A particle in a convex hexagon

The vertices are A(1, 0), B(3, 0), C(7, 1), D(6, 3), E(1, 5) and F(0, 1). Bound the lowest eigenvalue λ of the continuum −∇² with hard walls.

Bounds are rounded outwards (lower ones down, upper ones up), and mean energies are rounded up. Gaps and errors come from the printed bounds.

Each side has a linear function d that vanishes on it, and a point's distance from it is d/|∇d|.

side | function | length | value at (3, 2) | length/distance
AB | d₁ = y | 2 | 2 | 1
BC | d₂ = 4y + 3 − x | √17 | 8 | 17/8
CD | d₃ = 15 − 2x − y | √5 | 7 | 5/7
DE | d₄ = 27 − 2x − 5y | √29 | 11 | 29/11
EF | d₅ = 4x + 1 − y | √17 | 11 | 17/11
FA | d₆ = x + y − 1 | √2 | 4 | 1/2

The area is S = 22.5, the perimeter P = 19.282, and the last column adds up to Q = 8.5211. As 11d₁ + 2d₄ + d₅ = 55, the inradius is R ≤ 55/(11 + 2√29 + √17) ≤ 2.125. With j = 2.4048255… the first zero of J₀, the classical inequalities for convex regions give:

name | inequality | bound
Hersch | λ ≥ (π/2R)² | 0.5464
Makai | λ ≥ (πP/4S)² | 0.4530
Faber–Krahn | λ ≥ πj²/S | 0.8074
Pólya–Szegő | λ ≤ j²Q/2S | 1.096
Pólya | λ ≤ (πP/2S)² | 1.813

Next, |∇ψ|² = (9/49)(∂xψ + 2∂yψ)² + (1/49)(2∂xψ − 3∂yψ)² + (4/49)(3∂xψ − ∂yψ)². The longest chords in these directions are (25/12)×(1, 2) (between A and (37/12, 25/6)), (11/7)×(2, −3) (between E and (29/7, 2/7)) and (28/13)×(3, −1) (between C and (7/13, 41/13)). On a chord t×v, the squared derivative along v costs at least π²/t², so λ ≥ π²(1296/30625 + 1/121 + 169/9604) ≥ 0.6729.

Barta's bound is the infimum of −∇²φ/φ for a positive φ. With φ = d₂ d₃^0.1 d₄^0.9 d₅^0.8 d₆^0.3 that ratio is

0.45/d₃² + 2.61/d₄² + 2.72/d₅² + 0.42/d₆² + 0.4/(d₂d₃) + 32.4/(d₂d₄) + 12.8/(d₂d₅) − 1.8/(d₂d₆) − 1.62/(d₃d₄) + 1.12/(d₃d₅) + 0.18/(d₃d₆) + 4.32/(d₄d₅) + 3.78/(d₄d₆) − 1.44/(d₅d₆).

Exact Bernstein coefficients on 18 triangles show it to be at least 0.611. At (2.4, 2), where d = (2, 8.6, 8.2, 12.2, 8.6, 3.4), it is 0.6125. This bound is below Faber–Krahn's.

Crouzeix–Raviart elements prove λ₂ ≥ 1.89, so Temple's bound is mean − variance/(1.89 − mean). The trial states are d₁d₂d₃d₄d₅d₆ times a polynomial. The mean energy and variance below belong to the polynomial that is best for Temple, and Rayleigh's upper bound has its own.

degree | terms | mean | variance | Temple | Rayleigh | gap/Rayleigh | time
0 | 1 | 1.200 | 0.677 | 0.218 | 1.200 | 82% | 9 ms
1 | 3 | 1.069 | 0.411 | 0.568 | 1.038 | 45% | 9 ms
2 | 6 | 1.1123 | 0.3564 | 0.6540 | 0.9970 | 34% | 10 ms
4 | 15 | 1.1107 | 0.3296 | 0.6877 | 0.9676 | 29% | 10 ms
6 | 28 | 1.0882 | 0.3013 | 0.7124 | 0.9588 | 26% | 20 ms
8 | 45 | 1.0644 | 0.268 | 0.7397 | 0.9557 | 23% | 50 ms

Lehmann–Goerisch with 746 quintic finite-element functions gives 0.9530896 ≤ λ ≤ 0.9530906. Measured from the latter, Temple's error at degree 8 is about 82 times Rayleigh's. At B, with 166.0°, ψ grows as r^1.08, but these polynomials as r².